Band bottom of an orthorhombic array of antidots with space group Pmmm

A particle in the infinite continuum has H = −∇²/(4π²) + V. The cell is spanned by perpendicular vectors of lengths 1, 0.8 and 1.25. With centres in fractional coordinates, V = 0.2 in a ball of radius 0.22 centred at (1/2, 1/2, 1/2); and V = 0 elsewhere. Bound its least energy E₀.

Bounds are rounded outwards (lower ones down, upper ones up), and each term in a sum's upper bound is rounded up. Percentage widths come from the printed numbers.

The balls fill f = (4π/3)×0.22³ ≈ 0.044602 of the cell. So ⟨V⟩ ≈ 0.0089204, its variance is σ² ≈ 0.0017045, and 0 ≤ E₀ ≤ 0.008921. Wave vectors are listed in the reciprocal basis, so exp(2πi G·r) is periodic for integers G = (h, j, l), and |G|² = h² + 1.5625j² + 0.64l². The ground state is periodic, and every wave but the constant has kinetic energy t = |G|² ≥ 0.64. Temple's bound is ⟨V⟩ − σ²/(0.64 − ⟨V⟩) ≥ 0.00621. Capping all those t at 0.64 lowers H to 0.64 + V minus 0.64 times the projector on the constant. So E is a lower bound if 0.64 + V − E is positive, with harmonic mean at least 0.64. At E = 0.006852 that mean is 1/(0.044602/0.833148 + 0.955398/0.633148) ≈ 0.6400004.

The Fourier coefficients are V(G) = V f F S, where F = 3(sin x − x cos x)/x³ at x = 2π|G| × radius, and S is the mean of exp(−2πi G·r) over the centres. Let w sum |V(G)|² over a set of equivalent G, so that by Parseval the w total σ². Off the constant, H ≥ t, so by the Schur complement any E below 0.64 with Σ w/(t − E) ≤ ⟨V⟩ − E is a lower bound. Try E = 0.008069, with F and w calculated from unrounded values:

G | count | t | x | F | S | w | w/(t − 0.008069) ≤
(0, 0, 1) | 2 | 0.64 | 1.11 | 0.883 | −1 | 0.0001241 | 0.0001964
(1, 0, 0) | 2 | 1 | 1.38 | 0.822 | −1 | 0.0001074 | 0.0001083
(0, 1, 0) | 2 | 1.5625 | 1.73 | 0.732 | −1 | 8.518×10⁻⁵ | 0.0000548
(1, 0, 1) | 4 | 1.64 | 1.77 | 0.720 | 1 | 0.0001649 | 0.0001011
(0, 1, 1) | 4 | 2.2025 | 2.05 | 0.638 | 1 | 0.0001294 | 0.0000590
(0, 0, 2) | 2 | 2.56 | 2.21 | 0.589 | 1 | 5.52×10⁻⁵ | 0.0000217
(1, 1, 0) | 4 | 2.5625 | 2.21 | 0.589 | 1 | 0.0001103 | 0.0000432
(1, 1, 1) | 8 | 3.2025 | 2.47 | 0.508 | −1 | 0.0001641 | 0.0000514

The remaining 0.0007639, or 45% of σ², has t ≥ 3.56 and adds at most 0.0002151. The total, 0.0008510, is under ⟨V⟩ − E ≥ 0.0008514, so E₀ ≥ 0.008069, which beats 0.006852.

Now keep all waves below t = Λ, and write [g] for a function's matrix in them. Schur's bound subtracts ([V²] − [V]²)/(Λ − E) from [V]. Capping the kinetic energy at Λ replaces [V] by [1/(Λ + V − E)]⁻¹ − Λ + E, since a positive g is at least [1/g]⁻¹. Either way, E is a lower bound if t plus that matrix has no eigenvalue below E.

waves | Λ | Ritz (upper) | Schur | capped | width/(⟨V⟩ − E₀) | time
1 | 0.640 | 0.0090 | 0.0062 | 0.0068 | 329% | 4 ms
15 | 2.56 | 0.00843 | 0.00804 | 0.00806 | 55% | 5 ms
51 | 5.56 | 0.008278 | 0.008195 | 0.008197 | 12% | 9 ms
143 | 10.9 | 0.008260 | 0.008228 | 0.008228 | 4.8% | 36 ms
413 | 21.0 | 0.008254 | 0.008242 | 0.008242 | 1.8% | 0.3 s
987 | 38.6 | 0.0082518 | 0.0082467 | 0.0082468 | 0.75% | 2.6 s

So 0.0082468 ≤ E₀ ≤ 0.0082518. The table's percentages take ⟨V⟩ − E₀ as 0.0006686. From 143 waves on, the width falls about as Λ^−1.5. The Ritz state has kinetic energy 0.00062, and 3.8% of its weight in the balls, which fill 4.5%.

Second-order perturbation theory has Σw/t ≈ 0.0001939 + 0.0001074 + 0.0000545 + 0.0001005 + 0.0000588 + 0.0000216 + 0.0000430 + 0.0000512, plus at most 0.0002146. Its energy, in [0.008074, 0.008290], isn't placed on either side of E₀ by these bounds.

At other strengths:

V scaled by | ⟨V⟩ | capped, one wave | E₀ from 413 waves
−1 | −0.008920 | −0.012614 | [−0.009713, −0.009697]
0.25 | 0.002230 | 0.002074 | [0.0021853, 0.0021861]
1 | 0.008920 | 0.006852 | [0.008242, 0.008254]
4 | 0.035682 | 0.016037 | [0.02679, 0.02693]